Anisotropic two-mode Rabi model with a Stark term: which of two sectors lies lower

A doublet (σz = ±1, σ₊ = σ₋† = |↑⟩⟨↓|) couples to untruncated oscillators a and b. In units of a's quantum,
H = a†a + b†b + 2.5σz − 0.1σz a†a + 0.4(abσ₊ + a†b†σ₋) + 0.2(a†b†σ₊ + abσ₋).
E₁ is the lowest energy among the states that H connects to |0,1,↓⟩ (no quanta in a, one in b), and E₂ the same for |1,0,↓⟩. Enclose E₂ − E₁.

Bounds are rounded outwards (lower ones down, upper ones up), and pivots are rounded down. Gaps come from the printed numbers.

First sector. abσ₊ annihilates |0,1,↓⟩, and a†b†σ₊ and a†b†σ₋ alternately generate |0,1,↓⟩, |1,2,↑⟩, |2,3,↓⟩, |3,4,↑⟩, |4,5,↓⟩, …. In this chain d(n) = ⟨n|H|n⟩ and β(n) = ⟨n−1|H|n⟩², counting sites from 0.
|2j,2j+1,↓⟩: d(2j) = 2j + (2j+1) − 2.5 + 0.1(2j) = 4.2j − 1.5, β(2j) = 0.16(2j+1)(2j).
|2j+1,2j+2,↑⟩: d(2j+1) = (2j+1) + (2j+2) + 2.5 − 0.1(2j+1) = 3.8j + 5.4, β(2j+1) = 0.04(2j+2)(2j+1).
Thus d = −1.5, 5.4, 2.7, 9.2, 6.9, 13, 11.1, 16.8, … and β = 0, 0.08, 0.96, 0.48, 3.2, 1.2, 6.72, 2.24, ….

Second sector. abσ₊ annihilates |1,0,↓⟩, and a†b†σ₊ and a†b†σ₋ alternately generate |1,0,↓⟩, |2,1,↑⟩, |3,2,↓⟩, |4,3,↑⟩, |5,4,↓⟩, ….
|2j+1,2j,↓⟩: d(2j) = (2j+1) + 2j − 2.5 + 0.1(2j+1) = 4.2j − 1.4, β(2j) = 0.16(2j+1)(2j).
|2j+2,2j+1,↑⟩: d(2j+1) = (2j+2) + (2j+1) + 2.5 − 0.1(2j+2) = 3.8j + 5.3, β(2j+1) = 0.04(2j+2)(2j+1).
Thus d = −1.4, 5.3, 2.8, 9.1, 7, 12.9, 11.2, 16.7, … and β = 0, 0.08, 0.96, 0.48, 3.2, 1.2, 6.72, 2.24, ….

In the first sector, ψ = (20, −1) has Σψ² = 401 and Σdψ² = −600 + 5.4 = −594.6, and the links subtract 2(20√0.08) ≥ 11.31, so ⟨H⟩ ≤ (−594.6 − 11.31)/401 ≤ −1.51. For any weight q > 0, a link can lower the energy by at most qψ(n)² + (β/q)ψ(n−1)², by a completed square. So H ≥ diag R, with R(n) = d(n) − q(n) − β(n+1)/q(n+1) and q(0) = 0. In the second sector, q(2j) = 1.25(2j+1) and q(2j+1) = 1.25(2j+2) give, for n ≥ 1,
R(2j) = 4.2j − 1.4 − 1.25(2j+1) − 0.032(2j+1) = 1.636j − 2.682,
R(2j+1) = 3.8j + 5.3 − 1.25(2j+2) − 0.128(2j+2) = 1.044j + 2.544.
Beyond site 3, R(n) ≥ R(4) = 0.59 ≥ x = −1.414, so there the pivots of H − x, eliminated inwards by p(n) = d(n) − x − β(n+1)/p(n+1), are at least q(n). From q(4) = 6.25, rounding down:
p(3): 10.514 − 3.2/6.25 → 10.002
p(2): 4.214 − 0.48/10.002 → 4.166
p(1): 6.714 − 0.96/4.166 → 6.483
p(0): 0.014 − 0.08/6.483 → 0.001
All are positive, so E₂ ≥ −1.414 > −1.51 ≥ E₁.

Conversely, for E₂, ψ = (20, −1) has Σψ² = 401 and Σdψ² = −560 + 5.3 = −554.7, and the links subtract 2(20√0.08) ≥ 11.31, so ⟨H⟩ ≤ (−554.7 − 11.31)/401 ≤ −1.411. For E₁, q(2j) = 1.25(2j+1) and q(2j+1) = 1.25(2j+2) give, for n ≥ 1,
R(2j) = 4.2j − 1.5 − 1.25(2j+1) − 0.032(2j+1) = 1.636j − 2.782,
R(2j+1) = 3.8j + 5.4 − 1.25(2j+2) − 0.128(2j+2) = 1.044j + 2.644.
Beyond site 3, R(n) ≥ R(4) = 0.49 ≥ x = −1.513, and from q(4) = 6.25:
p(3): 10.713 − 3.2/6.25 → 10.201
p(2): 4.213 − 0.48/10.201 → 4.165
p(1): 6.913 − 0.96/4.165 → 6.682
p(0): 0.013 − 0.08/6.682 → 0.001
Hence 0.096 ≤ E₂ − E₁ ≤ −1.411 + 1.513 = 0.102.

With more digits, and the two gaps' sum relative to the splitting of about 0.0996:
last site kept | E₁ | E₂ | both gaps/splitting | decided | time
1 | [−1.51202, −1.51157] | [−1.41240, −1.41191] | 0.0094 | yes | 6 ms
2 | [−1.5119784, −1.5119687] | [−1.412348, −1.412337] | 2.1e-4 | yes | 5 ms
3 | [−1.51197341, −1.51197317] | [−1.41234223, −1.41234197] | 5.0e-6 | yes | 7 ms
So 0.09963094 ≤ E₂ − E₁ ≤ 0.09963144 from the last row, against 0.1 without the coupling. The last row's upper states have ⟨a†a⟩ ≈ 0.00199, ⟨b†b⟩ ≈ 1.00 and ⟨σz⟩ ≈ −0.996, against ⟨a†a⟩ ≈ 1.00, ⟨b†b⟩ ≈ 0.00211 and ⟨σz⟩ ≈ −0.996 (uncertified).

With the couplings scaled by λ:
λ | E₂ − E₁
0.25 | [0.0999, 0.1000]
0.5 | [0.0999, 0.1000]
0.75 | [0.0997, 0.0998]
1 | [0.0996, 0.0997]
1.25 | [0.0994, 0.0995]
1.5 | [0.0990, 0.0991]
2 | [0.0981, 0.0982]